# A lower bound from separate bonds, with squares for the couplings between them: the π electrons of azete with its C1–H5 bond stretched to 1.25 Å

Azete (C₃H₃N, SMILES C1=CN=C1, with its heavy atoms numbered from the left), with its C1–H5 bond stretched from 1.07 to 1.25 Å. Bond lengths in Å: C1–C2 1.33; N–C4 1.27. We keep 4 electrons in 4 atom-centred combinations of RHF/6-31G* orbitals, and freeze the other 24. They are 1 = p(C1), 2 = p(C2), 3 = p(N), 4 = p(C4). Only the Coulomb integrals (pp|qq) are kept, and the mean field of the others is included in h.

H = Σ h_pq E_pq + ½ Σ (pq|rs) (E_pq E_rs − δ_qr E_ps), where E_pq = a†_p↑ a_q↑ + a†_p↓ a_q↓. It is defined by these rounded integrals, in units of 10 millihartree, with h_pq = h_qp and (pq|rs) = (qp|rs) = (rs|pq). Any others are zero.
h11 = −126, h22 = −128, h33 = −142, h44 = −129, h12 = −15, h13 = 1, h14 = −11, h23 = −10, h24 = −1, h34 = −16
(11|11) = 62, (11|22) = 34, (11|33) = 24, (11|44) = 30, (22|22) = 62, (22|33) = 30, (22|44) = 25, (33|33) = 73, (33|44) = 36, (44|44) = 63

Proved bounds are rounded outwards, the gaps between them come from the printed numbers, and a number after “at most” is rounded up. Means, estimates and other approximate numbers below are rounded one at a time, so a list of them can miss its exact total in the last digit, and one that shows as zero may just be small. The bounds and gains that are used to compare choices come from unrounded coefficients, so a proof with rounded ones can differ from them. Choices that are combined are tuned again together, so their gains do not simply add.

The aim is to bound the lowest energy E of 4 electrons from below, while solving nothing larger than two orbitals. Write E12 for E_pq with p = 1 and q = 2, n1 = E11, T12 = E12 + E21, d1 = n1 (n1 − 1)/2 for double occupation, and |X|² = X†X.

## Choosing the fragments

Keep together pairs of orbitals that form bonds in the Hartree–Fock state, and give each fragment the number of electrons that it has there, rounded:
A: orbitals 1 and 2, joined by h12 = −15, with two electrons
B: orbitals 3 and 4, joined by h34 = −16, with two electrons
Solving each bond in the mean field of the rest gives occupations near m = (1, 1, 1.1, 0.9). The potential that these put on each orbital from the other fragments is (53.4, 55.5, 54, 55). Measure each fragment's excess of electrons Q, and each bond's dipole D, from them:
QA = n1 + n2 − 2, QB = n3 + n4 − 2
DA = (n1 − n2)/2, DB = (n3 − n4)/2 − 0.1

Then, with the mean field's double counting as the constant,
H = −108.9 + HA + HB + W + T13 − 11 T14 − 10 T23 − T24
HA = −72.6 n1 − 72.5 n2 + 62 d1 + 62 d2 + 34 n1 n2 − 15 T12
HB = −88 n3 − 74 n4 + 73 d3 + 63 d4 + 36 n3 n4 − 16 T34
W = 27.25 QA QB − 0.5 QA DB − 0.5 QB DA − 11 DA DB

## A trial state

Each bond's lowest singlet comes from a 3 × 3 matrix. With the electrons created in the order of their orbitals, up before down, the fragments' states are close to
φA = 32|20⟩ + 50|↑↓⟩ − 50|↓↑⟩ + 32|02⟩, with ⟨HA⟩ ≈ −130.21 and ⟨DA²⟩ ≈ 0.29
φB = 37|20⟩ + 50|↑↓⟩ − 50|↓↑⟩ + 26|02⟩, with ⟨HB⟩ ≈ −146.21 and ⟨DB²⟩ ≈ 0.28
From the unrounded means, their product Φ has an energy of about −385.32. Mixing in a little of what the couplings do to it, in amounts that are tuned numerically with the whole of H, gives
ψ = (1 + 0.06 DA DB + 0.09 E14 + 0.11 E23 + 0.08 E32 + 0.13 E41) Φ
and summing exactly over its determinants shows that E ≤ −386.04.

## A first bound

Each T lies between −2 and 2, so the hops between fragments contribute at least −46. W has only cross terms, and since 2xy ≥ −x² − y², it becomes a sum of squares once enough of each Q² and D² is added. What is added is subtracted from that fragment's Hamiltonian. The amounts are tuned numerically. A Q² costs nothing so long as the fragment still prefers its own number of electrons, but a D² costs its mean value, so the tuning keeps those small.

Completing squares exactly, with the last Q eliminated, confirms that
W + 13.1 QA² + 14.5 QB² + 5.5 DA² + 5.6 DB² ≥ 0.
Subtract from each fragment's Hamiltonian all the terms that were added for it to complete squares, and also μQ, with μ = −9, which changes nothing as the Q add up to zero. Its lowest levels with each number of electrons, rounded down, are then these.

| fragment | 0 | 1 | 2 | 3 | 4 |
| --- | --- | --- | --- | --- | --- |
| A | −70.40 | −111.03 | −131.90 | −108.13 | −64.60 |
| B | −76.06 | −123.21 | −147.88 | −126.03 | −84.06 |

Adding the lowest of each gives E ≥ −108.9 − 46 − 131.9 − 147.88 = −434.68.

The lower bound is at most 48.64 below the upper bound. Evaluating each nonnegative part in ψ shows where that slack lies.

| part | slack |
| --- | --- |
| the bound on the hops | 44.97 |
| the quadratic form | 3.06 |
| fragment A, above its lowest level | 0.29 |
| fragment B, above its lowest level | 0.32 |

## What to improve

The couplings lower the energy from Φ to ψ by only about 0.72, as they act at second order, while this bound pays for them at first order. The cure is to use squares whose large part gives zero on Φ.

For the hops, it may help to use each bond's bonding and antibonding orbitals, which are nearly full and nearly empty unless the bond is stretched. Name them after the bond, with a star for antibonding. Before normalizing, simple ones are
A = (1, 1) and A* = (1, −1) on orbitals 1 and 2, with ⟨nA*⟩ ≈ 0.09 in φA
B = (1, 1) and B* = (1, −1) on orbitals 3 and 4, with ⟨nB*⟩ ≈ 0.11 in φB
Between the normalized orbitals, the hops are
−10.5 T(A, B) + 1.5 T(A, B*) + 0.5 T(A*, B) + 10.5 T(A*, B*)

With the best coefficients, better squares would gain this much (computed, not proved).

| better squares for | gain |
| --- | --- |
| the hops as they stand | 11.50 |
| the hops in terms of bonding and antibonding orbitals | 38.90 |
| the dipoles | 3.09 |

Combined with the dipoles, the two ways of treating the hops would gain about 13.32 and 38.99 in all, when tuned together. Treat the hops in terms of bonding and antibonding orbitals and the dipoles.

Besides rounding, two things can make a proof fall short: its tuning leaves safety margins, and it doesn't split a coupling between two fragments if either unrounded part would be under a fifth of it.

## Squares for the hops that Pauli's principle blocks

A hop τ T between two nearly full orbitals p and q can hardly act. Summing over spin, |α a_p† − τ a_q†|²/α = τ T_pq + α (2 − n_p) + (τ²/α)(2 − n_q), in which both new terms nearly vanish on Φ. Between two nearly empty orbitals, use |α a_p + τ a_q|²/α in the same way. With α tuned, and rounding up,
−10.5 T(A, B) + 10.31(2 − nA) + 10.7(2 − nB) ≥ 0
10.5 T(A*, B*) + 10.31 nA* + 10.7 nB* ≥ 0

## Squares for the charge transfer

Let [Q > 0] and [Q < 0] project on too many and too few electrons in the fragment of orbital p. Removing an electron from p either starts from Q > 0 or ends at Q < 0, so, summing over spin,
|α a_p [Q > 0] + τ a_q|²/α + |α′ a_p† [Q < 0] − τ a_q†|²/α′ = τ T_pq + α n_p [Q > 0] + (τ²/α) n_q + α′ (2 − n_p) [Q < 0] + (τ²/α′)(2 − n_q).
The terms with α and α′ act only on ionized fragments, whose levels have room to come down. A hop's coefficient can be split into a part τ for each of its ends, to use the room in both fragments. With tuned values, and rounding up,
T(A, B*) + 7.2 nA [QA > 0] + 0.14 nB* + 11(2 − nA) [QA < 0] + 0.1(2 − nB*) ≥ 0
0.5 T(A, B*) + 7 nB* [QB > 0] + 0.04 nA + 3.8(2 − nB*) [QB < 0] + 0.07(2 − nA) ≥ 0
0.5 T(A*, B) + 9.6 nA* [QA > 0] + 0.03 nB + 3.9(2 − nA*) [QA < 0] + 0.07(2 − nB) ≥ 0

## Squares for the dispersion

Give half of each product of two dipoles to each of its bonds. The terms of W with a dipole are then Σ D V, where the fields are
VA = −0.5 QB − 5.5 DB
VB = −0.5 QA − 5.5 DA
D doesn't vanish on a bond's state φ, but the anti-Hermitian current E_pq − E_qp excites φ in nearly the same way. So R = D + y (E_pq − E_qp) nearly annihilates it, when y minimizes the length of Rφ:
RA = DA − 0.32(E12 − E21), with ⟨|RA|²⟩ ≈ 0.000 in φA
RB = DB − 0.31(E34 − E43), with ⟨|RB|²⟩ ≈ 0.002 in φB
The current drops out of the cross term of the square w |R + V/2w|² = w |R|² + D V + V²/4w, because it commutes with V. That replaces D V by −V²/4w, a polarization energy, and subtracts w |R|² from the bond's Hamiltonian. So w can grow until that brings one of the bond's other levels down to φ. Tuning all the coefficients together gives w = 2.7 for A and w = 2.7 for B. What is left of W is its terms with two Q, which we call W′.

## The improved bound

Completing squares exactly, with the last Q eliminated, confirms that
W′ − VA²/10.8 − VB²/10.8 + 6.7 QA² + 22.2 QB² + 3 DA² + 3 DB² ≥ 0.
Subtract from each fragment's Hamiltonian all the terms that were added for it to complete squares, and also μQ, with μ = −10, which changes nothing as the Q add up to zero. Its lowest levels with each number of electrons, rounded down, are then these.

| fragment | 0 | 1 | 2 | 3 | 4 |
| --- | --- | --- | --- | --- | --- |
| A | −97.36 | −134.32 | −135.20 | −134.58 | −91.30 |
| B | −138.20 | −151.40 | −151.63 | −150.89 | −148.60 |

Adding the lowest of each gives E ≥ −108.9 − 135.2 − 151.63 = −395.73.

The lower bound is at most 9.69 below the upper bound. Evaluating each nonnegative part in ψ shows where that slack lies.

| part | slack |
| --- | --- |
| the squares for T(A, B) | 1.74 |
| the squares for T(A, B*) | 0.25 |
| the squares for T(A*, B) | 0.09 |
| the squares for T(A*, B*) | 1.77 |
| the square with RA | 0.73 |
| the square with RB | 0.77 |
| the quadratic form | 0.12 |
| fragment A, above its lowest level | 2.15 |
| fragment B, above its lowest level | 2.07 |

## Result

So −395.73 ≤ E ≤ −386.04 is proved for this Hamiltonian. The window is 9.69 wide (about 97 millihartree). Diagonalizing in floating point gives E ≈ −386.32, which isn't part of the proof.

# The same method for 4 electrons in 5 orbitals of Zn(CH₃)₂ with its Zn–C6 bond stretched to 2.30 Å

Zn(CH₃)₂, bent to 120°, with its Zn–C6 bond stretched from 1.97 to 2.30 Å. Bond lengths in Å: Zn–C2 1.97. We keep 4 electrons in 5 atom-centred combinations of RHF/def2-SVP orbitals, and freeze the other 44. They are 1 = sp(Zn→C2), 2 = sp(C2→Zn), 3 = sp(Zn→C6), 4 = sp(C6→Zn), 5 = p(Zn). Only the Coulomb integrals (pp|qq) and the larger exchange integrals (pq|pq) are kept, and the mean field of the others is included in h. Off-diagonal elements of h that are smaller than 20 millihartree are dropped.

H = Σ h_pq E_pq + ½ Σ (pq|rs) (E_pq E_rs − δ_qr E_ps), where E_pq = a†_p↑ a_q↑ + a†_p↓ a_q↓. It is defined by these rounded integrals, in units of 10 millihartree, with h_pq = h_qp and (pq|rs) = (qp|rs) = (rs|pq). Any others are zero.
h11 = −92, h22 = −126, h33 = −95, h44 = −117, h55 = −84, h12 = −24, h13 = −12, h34 = −18
(11|11) = 40, (11|22) = 36, (11|33) = 28, (11|44) = 20, (11|55) = 32, (22|22) = 72, (22|33) = 21, (22|44) = 17, (22|55) = 26, (33|33) = 40, (33|44) = 33, (33|55) = 32, (44|44) = 69, (44|55) = 23, (55|55) = 34
(15|15) = 5, (35|35) = 5

The aim is to bound the lowest energy E of 4 electrons from below, while solving nothing larger than two orbitals.

An exchange integral K = (pq|pq) contributes −½ K n_p n_q − 2K S_p·S_q + K P_pq to H, where S_p is the spin in orbital p and P_pq = (E_pq² + E_qp²)/2 moves a pair. Between fragments, count its first term as part of the Coulomb repulsion.

## Choosing the fragments

Keep together pairs of orbitals that form bonds in the Hartree–Fock state, and give each fragment the number of electrons that it has there, rounded:
A: orbitals 1 and 2, joined by h12 = −24, with two electrons
B: orbitals 3 and 4, joined by h34 = −18, with two electrons
C: orbital 5, with no electrons
Solving each bond in the mean field of the rest gives occupations near m = (0.6, 1.4, 0.7, 1.3, 0). The potential that these put on each orbital from the other fragments is (45.6, 36.8, 46.2, 35.8, 104.65). Measure each fragment's excess of electrons Q, and each bond's dipole D, from them:
QA = n1 + n2 − 2, QB = n3 + n4 − 2, QC = n5
DA = (n1 − n2)/2 + 0.4, DB = (n3 − n4)/2 + 0.3

Then, with the mean field's double counting as the constant,
H = −78.88 + HA + HB + HC + W − 12 T13 − 10 S1·S5 + 5 P15 − 10 S3·S5 + 5 P35
HA = −46.4 n1 − 89.2 n2 + 40 d1 + 72 d2 + 36 n1 n2 − 24 T12
HB = −48.8 n3 − 81.2 n4 + 40 d3 + 69 d4 + 33 n3 n4 − 18 T34
HC = 20.65 n5 + 34 d5
W = 21.5 QA QB + 27.75 QA QC + 6 QA DB + 26.25 QB QC + 5 QB DA + 3.5 QC DA + 6.5 QC DB + 4 DA DB

## A trial state

Each bond's lowest singlet comes from a 3 × 3 matrix. With the electrons created in the order of their orbitals, up before down, the fragments' states are close to
φA = 20|20⟩ + 38|↑↓⟩ − 38|↓↑⟩ + 50|02⟩, with ⟨HA⟩ ≈ −143.42 and ⟨DA²⟩ ≈ 0.37
φB = 24|20⟩ + 45|↑↓⟩ − 45|↓↑⟩ + 50|02⟩, with ⟨HB⟩ ≈ −126.20 and ⟨DB²⟩ ≈ 0.36
φC = |0⟩, with ⟨HC⟩ ≈ 0.00
From the unrounded means, their product Φ has an energy of about −348.50. Mixing in a little of what the couplings do to it, in amounts that are tuned numerically with the whole of H, gives
ψ = (1 − 0.05 DA DB + 0.13 E13 + 0.03 E14 − 0.06 E23 + 0.11 E31 + 0.05 E32 − 0.05 E41) Φ
and summing exactly over its determinants shows that E ≤ −350.69.

## A first bound

Each T lies between −2 and 2, so the hops between fragments contribute at least −24. Each P_pq − 2 S_p·S_q is at least −1, as its two parts act on different occupations, so the exchange contributes at least −10.

Completing squares exactly, with the last Q eliminated, confirms that
W + 33.3 QA² + 29 QB² + 20.8 QC² + 2.3 DA² + 2.7 DB² ≥ 0.
Subtract from each fragment's Hamiltonian all the terms that were added for it to complete squares, and also μQ, with μ = −5, which changes nothing as the Q add up to zero. Its lowest levels with each number of electrons, rounded down, are then these.

| fragment | 0 | 1 | 2 | 3 | 4 |
| --- | --- | --- | --- | --- | --- |
| A | −143.57 | −138.60 | −144.30 | −129.06 | −138.77 |
| B | −126.25 | −123.61 | −127.18 | −117.44 | −125.25 |
| C | 0.00 | 4.85 | 2.10 | none | none |

Adding the lowest of each gives E ≥ −78.88 − 24 − 10 − 144.3 − 127.18 = −384.36.

The lower bound is at most 33.67 below the upper bound.

| part | slack |
| --- | --- |
| the bound on the hops | 19.53 |
| the bound on the exchange | 10.00 |
| the quadratic form | 3.35 |
| fragment A, above its lowest level | 0.49 |
| fragment B, above its lowest level | 0.30 |
| fragment C, above its lowest level | 0.00 |

## What to improve

The couplings lower the energy from Φ to ψ by only about 2.19, as they act at second order, while this bound pays for them at first order.

For the hops, it may help to use each bond's bonding and antibonding orbitals, which are nearly full and nearly empty unless the bond is stretched. Before normalizing, simple ones are
A = (3, 4) and A* = (4, −3) on orbitals 1 and 2, with ⟨nA*⟩ ≈ 0.02 in φA
B = (3, 4) and B* = (4, −3) on orbitals 3 and 4, with ⟨nB*⟩ ≈ 0.03 in φB
Between the normalized orbitals, the hops are
−4.32 T(A, B) − 5.76 T(A, B*) − 5.76 T(A*, B) − 7.68 T(A*, B*)

With the best coefficients, better squares would gain this much (computed, not proved).

| better squares for | gain |
| --- | --- |
| the hops as they stand | 13.26 |
| the hops in terms of bonding and antibonding orbitals | 15.92 |
| the exchange | 9.72 |
| the dipoles | 1.60 |

Combined with the exchange and the dipoles, the two ways of treating the hops would gain about 25.11 and 27.59 in all, when tuned together. Treat the hops in terms of bonding and antibonding orbitals, the exchange and the dipoles.

## Squares for the hops that Pauli's principle blocks

With α tuned, and rounding up,
−4.32 T(A, B) + 5.01(2 − nA) + 3.73(2 − nB) ≥ 0
−7.68 T(A*, B*) + 9.59 nA* + 6.16 nB* ≥ 0

## Squares for the charge transfer

With tuned values, and rounding up,
−2.44 T(A, B*) + 2.84 nA [QA > 0] + 2.1 nB* + 7.9(2 − nA) [QA < 0] + 0.76(2 − nB*) ≥ 0
−3.32 T(A, B*) + 11 nB* [QB > 0] + 1.01 nA + 2.97(2 − nB*) [QB < 0] + 3.72(2 − nA) ≥ 0
−4.16 T(A*, B) + 16 nA* [QA > 0] + 1.09 nB + 4.19(2 − nA*) [QA < 0] + 4.14(2 − nB) ≥ 0
−1.6 T(A*, B) + 1.55 nB [QB > 0] + 1.66 nA* + 5.4(2 − nB) [QB < 0] + 0.48(2 − nA*) ≥ 0

## Squares for the exchange

The spin S_p of one orbital in a bond turns the bond's singlet into its triplet. So does the anti-Hermitian spin current S_pq − S_qp, where S_pq = ½ a_p† σ a_q with σ the Pauli matrices. A combination Y of the two annihilates the singlet if, apart from its sign, the current's coefficient is the covalent amplitude divided by the sum of the ionic ones. Rounding that gives
Y1 = S1 − 0.54(S12 − S21)
Y3 = S3 − 0.61(S34 − S43)

The spin of a filled or empty orbital gives zero on Φ as it is, so there Y_p = S_p. For a spin S_r in another fragment, summing over components, |α Y_p + ½ τ S_r|²/α = τ S_p·S_r + α |Y_p|² + (τ²/4α) S_r², and α can grow until an excited level of p's fragment comes down to its ground state. With tuned values, and rounding up,
−10 S1·S5 + 4.85|Y1|² + 5.16 S5² ≥ 0
−10 S3·S5 + 3.25|Y3|² + 7.7 S5² ≥ 0

Removing a pair from orbital p, with b_p = a_p↓ a_p↑, either starts from Q > 0 in its fragment or ends at Q < −1. With brackets for the projectors on these, and e_p = 1 − n_p + d_p for an empty orbital, the squares |α b_p [Q > 0] + τ b_q|²/α + |α′ b_p† [Q < −1] + τ b_q†|²/α′ give, after rounding up,
5 P15 + 9.45 d5 [QC > 0] + 2.65 d1 ≥ 0
5 P35 + 10.7 d5 [QC > 0] + 2.34 d3 ≥ 0

## Squares for the dispersion

The terms of W with a dipole are then Σ D V, where the fields are
VA = 5 QB + 3.5 QC + 2 DB
VB = 6 QA + 6.5 QC + 2 DA
D doesn't vanish on a bond's state φ, but the anti-Hermitian current E_pq − E_qp excites φ in nearly the same way. So R = D + y (E_pq − E_qp) nearly annihilates it, when y minimizes the length of Rφ:
RA = DA − 0.4(E12 − E21), with ⟨|RA|²⟩ ≈ 0.005 in φA
RB = DB − 0.38(E34 − E43), with ⟨|RB|²⟩ ≈ 0.005 in φB
Tuning all the coefficients together gives w = 7.3 for A and w = 6.9 for B.

## The improved bound

Completing squares exactly, with the last Q eliminated, confirms that
W′ − VA²/29.2 − VB²/27.6 + 12.3 QA² + 12.4 QB² + 16.2 QC² + 0.6 DA² + 0.5 DB² ≥ 0.
Subtract from each fragment's Hamiltonian all the terms that were added for it to complete squares, and also μQ, with μ = −5.6, which changes nothing as the Q add up to zero. Its lowest levels with each number of electrons, rounded down, are then these.

| fragment | 0 | 1 | 2 | 3 | 4 |
| --- | --- | --- | --- | --- | --- |
| A | −104.27 | −146.85 | −147.30 | −146.25 | −119.32 |
| B | −95.47 | −130.78 | −131.10 | −129.82 | −104.21 |
| C | 0.00 | 0.40 | 1.55 | none | none |

Adding the lowest of each gives E ≥ −78.88 − 147.3 − 131.1 = −357.28.

The lower bound is at most 6.59 below the upper bound.

| part | slack |
| --- | --- |
| the squares for T(A, B) | 0.26 |
| the squares for T(A, B*) | 2.12 |
| the squares for T(A*, B) | 1.70 |
| the squares for T(A*, B*) | 0.72 |
| the squares for S1·S5 | 0.04 |
| the squares for P15 | 0.19 |
| the squares for S3·S5 | 0.02 |
| the squares for P35 | 0.20 |
| the square with RA | 0.10 |
| the square with RB | 0.11 |
| the quadratic form | 0.33 |
| fragment A, above its lowest level | 0.26 |
| fragment B, above its lowest level | 0.52 |
| fragment C, above its lowest level | 0.00 |
| rounding of the total and of the rows above | 0.02 |

## Result

So −357.28 ≤ E ≤ −350.69 is proved for this Hamiltonian. The window is 6.59 wide (about 66 millihartree). Diagonalizing in floating point gives E ≈ −350.92, which isn't part of the proof.

# The same method for 6 electrons in 5 orbitals of methyl hydroperoxide with its C–O2 bond stretched to 1.85 Å

Methyl hydroperoxide (CH₄O₂, SMILES COO, with its heavy atoms numbered from the left), with its C–O2 bond stretched from 1.40 to 1.85 Å. Bond lengths in Å: C–H5 1.09. We keep 6 electrons in 5 atom-centred combinations of RHF/def2-SVP orbitals, and freeze the other 20. They are 1 = sp(C→O2), 2 = sp(O2→C), 3 = sp(C→H5), 4 = s(H5), 5 = p(O2). Only the Coulomb integrals (pp|qq) and the larger exchange integrals (pq|pq) are kept, and the mean field of the others is included in h. Off-diagonal elements of h that are smaller than 20 millihartree are dropped.

H = Σ h_pq E_pq + ½ Σ (pq|rs) (E_pq E_rs − δ_qr E_ps), where E_pq = a†_p↑ a_q↑ + a†_p↓ a_q↓. It is defined by these rounded integrals, in millihartree, with h_pq = h_qp and (pq|rs) = (qp|rs) = (rs|pq). Any others are zero.
h11 = −2432, h22 = −3227, h33 = −2353, h44 = −1849, h55 = −2957, h12 = −211, h13 = −46, h23 = −39, h24 = −20, h34 = −391, h35 = −37
(11|11) = 669, (11|22) = 395, (11|33) = 609, (11|44) = 367, (11|55) = 327, (22|22) = 907, (22|33) = 306, (22|44) = 227, (22|55) = 742, (33|33) = 805, (33|44) = 500, (33|55) = 263, (44|44) = 806, (44|55) = 206, (55|55) = 796
(13|13) = 61, (25|25) = 58

The aim is to bound the lowest energy E of 6 electrons from below, while solving nothing larger than two orbitals.

## Choosing the fragments

Keep together pairs of orbitals that form bonds in the Hartree–Fock state, and give each fragment the number of electrons that it has there, rounded:
A: orbitals 1 and 2, joined by h12 = −211, with two electrons
B: orbitals 3 and 4, joined by h34 = −391, with two electrons
C: orbital 5, with two electrons
Solving each bond in the mean field of the rest gives occupations near m = (0.7, 1.3, 1.1, 0.9, 2). The potential that these put on each orbital from the other fragments is (1620.65, 1966.9, 1328.75, 964, 1630.5). Measure each fragment's excess of electrons Q, and each bond's dipole D, from them:
QA = n1 + n2 − 2, QB = n3 + n4 − 2, QC = n5 − 2
DA = (n1 − n2)/2 + 0.3, DB = (n3 − n4)/2 − 0.1

Then, with the mean field's double counting as the constant,
H = −4640.825 + HA + HB + HC + W − 46 T13 − 39 T23 − 20 T24 − 37 T35 − 122 S1·S3 + 61 P13 − 116 S2·S5 + 58 P25
HA = −811.35 n1 − 1260.1 n2 + 669 d1 + 907 d2 + 395 n1 n2 − 211 T12
HB = −1024.25 n3 − 885 n4 + 805 d3 + 806 d4 + 500 n3 n4 − 391 T34
HC = −1326.5 n5 + 796 d5
W = 369.625 QA QB + 520 QA QC + 145.25 QA DB + 234.5 QB QC + 206.25 QB DA − 386 QC DA + 57 QC DB + 132.5 DA DB

## A trial state

Each bond's lowest singlet comes from a 3 × 3 matrix. With the electrons created in the order of their orbitals, up before down, the fragments' states are close to
φA = 18|20⟩ + 45|↑↓⟩ − 45|↓↑⟩ + 50|02⟩, with ⟨HA⟩ ≈ −1995.1 and ⟨DA²⟩ ≈ 0.31
φB = 48|20⟩ + 50|↑↓⟩ − 50|↓↑⟩ + 36|02⟩, with ⟨HB⟩ ≈ −2061.6 and ⟨DB²⟩ ≈ 0.41
φC = |2⟩, with ⟨HC⟩ ≈ −1857.0
From the unrounded means, their product Φ has an energy of about −10554.5. Mixing in a little of what the couplings do to it, in amounts that are tuned numerically with the whole of H, gives
ψ = (1 − 0.08 DA DB + 0.02 E13 + 0.04 E31 + 0.02 E32 + 0.03 E35 − 0.02 E41 − 0.01 E45) Φ
and summing exactly over its determinants shows that E ≤ −10558.7.

## A first bound

Each T lies between −2 and 2, so the hops between fragments contribute at least −284. Each P_pq − 2 S_p·S_q is at least −1, as its two parts act on different occupations, so the exchange contributes at least −119.

Completing squares exactly, with the last Q eliminated, confirms that
W + 210 QA² + 447 QB² + 480 QC² + 225 DA² + 64 DB² ≥ 0.
Subtract from each fragment's Hamiltonian all the terms that were added for it to complete squares, and also μQ, with μ = 37, which changes nothing as the Q add up to zero. Its lowest levels with each number of electrons, rounded down, are then these.

| fragment | 0 | 1 | 2 | 3 | 4 |
| --- | --- | --- | --- | --- | --- |
| A | −786.3 | −1548.2 | −2072.5 | −2067.1 | −1921.2 |
| B | −1714.7 | −1777.4 | −2087.9 | −1955.2 | −2070.2 |
| C | −1846.0 | −1769.5 | −1857.0 | none | none |

Adding the lowest of each gives E ≥ −4640.825 − 284 − 119 − 2072.5 − 2087.9 − 1857 = −11061.225.

The lower bound is at most 502.6 below the upper bound.

| part | slack |
| --- | --- |
| the bound on the hops | 277.5 |
| the bound on the exchange | 119.1 |
| the quadratic form | 94.9 |
| fragment A, above its lowest level | 9.1 |
| fragment B, above its lowest level | 1.7 |
| fragment C, above its lowest level | 0.1 |
| rounding of the total and of the rows above | 0.2 |

## What to improve

The couplings lower the energy from Φ to ψ by only about 4.2, as they act at second order, while this bound pays for them at first order.

For the hops, it may help to use each bond's bonding and antibonding orbitals, which are nearly full and nearly empty unless the bond is stretched. Before normalizing, simple ones are
A = (3, 4) and A* = (4, −3) on orbitals 1 and 2, with ⟨nA*⟩ ≈ 0.06 in φA
B = (1, 1) and B* = (1, −1) on orbitals 3 and 4, with ⟨nB*⟩ ≈ 0.02 in φB
Between the normalized orbitals, the hops are
−(374/√50) T(A, B) − (214/√50) T(A, B*) − (7/√50) T(A*, B) − (127/√50) T(A*, B*) − (37/√2) T(B, 5) − (37/√2) T(B*, 5)

With the best coefficients, better squares would gain this much (computed, not proved).

| better squares for | gain |
| --- | --- |
| the hops as they stand | 167.8 |
| the hops in terms of bonding and antibonding orbitals | 253.7 |
| the exchange | 99.8 |
| the dipoles | 90.6 |

Combined with the exchange and the dipoles, the two ways of treating the hops would gain about 364.1 and 440.9 in all, when tuned together. Treat the hops in terms of bonding and antibonding orbitals, the exchange and the dipoles.

## Squares for the hops that Pauli's principle blocks

With α tuned, and rounding up,
−(374/√50) T(A, B) + 38.7(2 − nA) + 72.3(2 − nB) ≥ 0
−(127/√50) T(A*, B*) + 7.4 nA* + 44 nB* ≥ 0
−(37/√2) T(B, 5) + 58(2 − nB) + 11.9(2 − n5) ≥ 0

## Squares for the charge transfer

With tuned values, and rounding up,
−(48/√50) T(A, B*) + 2.5 nA [QA > 0] + 19 nB* + 136(2 − nA) [QA < 0] + 0.4(2 − nB*) ≥ 0
−(166/√50) T(A, B*) + 120 nB* [QB > 0] + 4.6 nA + 46(2 − nB*) [QB < 0] + 12(2 − nA) ≥ 0
−(7/√50) T(A*, B) + 3.7 nB [QB > 0] + 0.3 nA* + 5.9(2 − nB) [QB < 0] + 0.2(2 − nA*) ≥ 0
−(37/√2) T(B*, 5) + 119 nB* [QB > 0] + 5.8 n5 + 84(2 − nB*) [QB < 0] + 8.2(2 − n5) ≥ 0

## Squares for the exchange

The spin S_p of one orbital in a bond turns the bond's singlet into its triplet. So does the anti-Hermitian spin current S_pq − S_qp, where S_pq = ½ a_p† σ a_q with σ the Pauli matrices. A combination Y of the two annihilates the singlet if, apart from its sign, the current's coefficient is the covalent amplitude divided by the sum of the ionic ones. Rounding that gives
Y2 = S2 + 0.66(S12 − S21)
Y3 = S3 − 0.6(S34 − S43)

With tuned values, and rounding up,
−122 S1·S3 + 178|Y3|² + 21 S1² ≥ 0
−116 S2·S5 + 64.3|Y2|² + 52.4 S5² ≥ 0

Removing a pair from orbital p, with b_p = a_p↓ a_p↑, either starts from Q > 0 in its fragment or ends at Q < −1. With brackets for the projectors on these, and e_p = 1 − n_p + d_p for an empty orbital, the squares |α b_p [Q > 0] + τ b_q|²/α + |α′ b_p† [Q < −1] + τ b_q†|²/α′ give
61 P13 + 212 d3 [QB > 0] + 17.6 d1 + 709 e3 [QB < −1] + 5.3 e1 ≥ 0
58 P25 + 114 e5 [QC < −1] + 29.6 e2 ≥ 0

## Squares for the dispersion

The terms of W with a dipole are then Σ D V, where the fields are
VA = 206.25 QB − 386 QC + 66.25 DB
VB = 145.25 QA + 57 QC + 66.25 DA
D doesn't vanish on a bond's state φ, but the anti-Hermitian current E_pq − E_qp excites φ in nearly the same way. So R = D + y (E_pq − E_qp) nearly annihilates it, when y minimizes the length of Rφ:
RA = DA − 0.34(E12 − E21), with ⟨|RA|²⟩ ≈ 0.012 in φA
RB = DB − 0.41(E34 − E43), with ⟨|RB|²⟩ ≈ 0.001 in φB
Tuning all the coefficients together gives w = 338 for A and w = 288 for B.

## The improved bound

Completing squares exactly, with the last Q eliminated, confirms that
W′ − VA²/1352 − VB²/1152 + 280 QA² + 156 QB² + 376 QC² + 11 DA² + 30 DB² ≥ 0.
Subtract from each fragment's Hamiltonian all the terms that were added for it to complete squares, and also μQ, with μ = −97, which changes nothing as the Q add up to zero. Its lowest levels with each number of electrons, rounded down, are then these.

| fragment | 0 | 1 | 2 | 3 | 4 |
| --- | --- | --- | --- | --- | --- |
| A | −1754.2 | −2028.3 | −2034.0 | −2030.1 | −1991.6 |
| B | −2063.4 | −2074.8 | −2082.1 | −2073.7 | −1464.1 |
| C | −1852.2 | −1864.7 | −1868.6 | none | none |

Adding the lowest of each gives E ≥ −4640.825 − 2034 − 2082.1 − 1868.6 = −10625.525.

The lower bound is at most 66.9 below the upper bound.

| part | slack |
| --- | --- |
| the squares for T(A, B) | 4.4 |
| the squares for T(A, B*) | 7.7 |
| the squares for T(A*, B) | 0.4 |
| the squares for T(A*, B*) | 1.6 |
| the squares for T(B, 5) | 1.6 |
| the squares for T(B*, 5) | 9.3 |
| the squares for S1·S3 | 9.4 |
| the squares for P13 | 3.3 |
| the squares for S2·S5 | 0.2 |
| the squares for P25 | 1.4 |
| the square with RA | 5.0 |
| the square with RB | 0.5 |
| the quadratic form | 13.2 |
| fragment A, above its lowest level | 5.5 |
| fragment B, above its lowest level | 3.4 |
| fragment C, above its lowest level | 0.0 |

## Result

So, rounding outwards, −10625.6 ≤ E ≤ −10558.7 is proved for this Hamiltonian. The window is 66.9 millihartree wide. Diagonalizing in floating point gives E ≈ −10560.5, which isn't part of the proof.